Keeping one direction of a positive remainder for a well with exponential walls

(a) A particle on the line has H = −d²/dx² + V with V = 4e^(−2x) + 4e^x (ħ²/2m = 1). E₀ is its lowest energy. Compare V with a solvable potential, then improve that bound by the Cauchy–Schwarz inequality.
(b) As in (a), with V = 9e^(−2x) + 4e^x.

Bounds are rounded outwards (lower ones down, upper ones up). Percentages come from the rounded numbers as printed.

(a) Put y = e^(−x) > 0, so that y′ = −y and V = 4y² + 4/y.

With the Morse potential V₀ = 4y² − 10y, H₀ has levels eₙ = −(2 − n)² for n < 2, and a continuum from 0. It has φ = y² e^(−2y) at energy e₀ = −4 and a gap Δ = 3 above it. The remainder P = V − V₀ − 25/2 is nonnegative,
  y(V − V₀ − 25/2) = 10y² − 25y/2 + 4 = 10(y − 5/8)² + 3/32 ≥ 0
and dropping it gives E₀ ≥ −4 + 25/2 = 17/2.

Keep instead P ≥ |Pφ⟩⟨Pφ|/⟨P⟩ and H₀ ≥ e₀ + Δ(1 − |φ⟩⟨φ|). Their sum exceeds e₀ by at least the lower eigenvalue δ of a 2 × 2 matrix on the span of φ and Pφ, with trace Δ + ⟨P²⟩/⟨P⟩ and determinant Δ⟨P⟩. Averaging over the normalized φ², ⟨yⁿ⁺¹⟩/⟨yⁿ⟩ = (n + 4)/4, so ⟨1/y²⟩ = 8/3, ⟨1/y⟩ = 4/3, ⟨y⟩ = 1 and ⟨y²⟩ = 5/4. Then
  ⟨P⟩ = ⟨10y − 25/2 + 4/y⟩ = 10 − 25/2 + 16/3 = 17/6
  ⟨P²⟩ = ⟨100y² − 250y + 945/4 − 100/y + 16/y²⟩ = 125 − 250 + 945/4 − 400/3 + 128/3 = 247/12
  trace = 3 + (247/12)/(17/6) = 349/34 and determinant = 17/2
so E₀ ≥ 17/2 + δ = 17/2 + 349/68 − √((349/68)² − 17/2) > 9.40. From above, φ itself gives E₀ ≤ 17/2 + 17/6 = 34/3 < 11.34.

Take ψ = φ = y³ e^(−4y), so that ψ′/φ = 4y − 3. Averaging over the normalized φ², ⟨yⁿ⁺¹⟩/⟨yⁿ⟩ = (n + 6)/8, so ⟨1/y⟩ = 8/5, ⟨y⟩ = 3/4 and ⟨y²⟩ = 21/32. Then
  kinetic = ⟨16y² − 24y + 9⟩ = 21/2 − 18 + 9 = 3/2
  potential = ⟨4y² + 4/y⟩ = 21/8 + 32/5 = 361/40
and E₀ ≤ 3/2 + 361/40 = 421/40 < 10.53.

So 9.40 ≤ E₀ ≤ 10.53, a gap of 40% of the zero-point energy (2.86). Numerically (uncertified) E₀ ≈ 10.416. On the same scale the lower bounds 8.50 and 9.40 miss it by 67% and 36%, and the upper bounds 11.34 and 10.53 by 32% and 4.0%. The projection recovers 47% of what dropping P lost.

(b) Put y = e^(−x) > 0, so that y′ = −y and V = 9y² + 4/y.

With the Morse potential V₀ = 9y² − 15y, H₀ has levels eₙ = −(2 − n)² for n < 2, and a continuum from 0. It has φ = y² e^(−3y) at energy e₀ = −4 and a gap Δ = 3 above it. The remainder P = V − V₀ − 46/3 is nonnegative,
  y(V − V₀ − 46/3) = 15y² − 46y/3 + 4 = 15(y − 23/45)² + 11/135 ≥ 0
and dropping it gives E₀ ≥ −4 + 46/3 = 34/3.

Averaging over the normalized φ², ⟨yⁿ⁺¹⟩/⟨yⁿ⟩ = (n + 4)/6, so ⟨1/y²⟩ = 6, ⟨1/y⟩ = 2, ⟨y⟩ = 2/3 and ⟨y²⟩ = 5/9. Then
  ⟨P⟩ = ⟨15y − 46/3 + 4/y⟩ = 10 − 46/3 + 8 = 8/3
  ⟨P²⟩ = ⟨225y² − 460y + 3196/9 − 368/(3y) + 16/y²⟩ = 125 − 920/3 + 3196/9 − 736/3 + 96 = 217/9
  trace = 3 + (217/9)/(8/3) = 289/24 and determinant = 8
so E₀ ≥ 34/3 + δ = 34/3 + 289/48 − √((289/48)² − 8) > 12.03. From above, φ itself gives E₀ ≤ 34/3 + 8/3 = 14.

Take ψ = φ = y³ e^(−5y), so that ψ′/φ = 5y − 3. Averaging over the normalized φ², ⟨yⁿ⁺¹⟩/⟨yⁿ⟩ = (n + 6)/10, so ⟨1/y⟩ = 2, ⟨y⟩ = 3/5 and ⟨y²⟩ = 21/50. Then
  kinetic = ⟨25y² − 30y + 9⟩ = 21/2 − 18 + 9 = 3/2
  potential = ⟨9y² + 4/y⟩ = 189/50 + 8 = 589/50
and E₀ ≤ 3/2 + 589/50 = 332/25 = 13.28.

So 12.03 ≤ E₀ ≤ 13.28, a gap of 38% of the zero-point energy (3.26). Numerically (uncertified) E₀ ≈ 13.161. On the same scale the lower bounds 11.33 and 12.03 miss it by 56% and 35%, and the upper bounds 14.00 and 13.28 by 26% and 3.7%. The projection recovers 38% of what dropping P lost.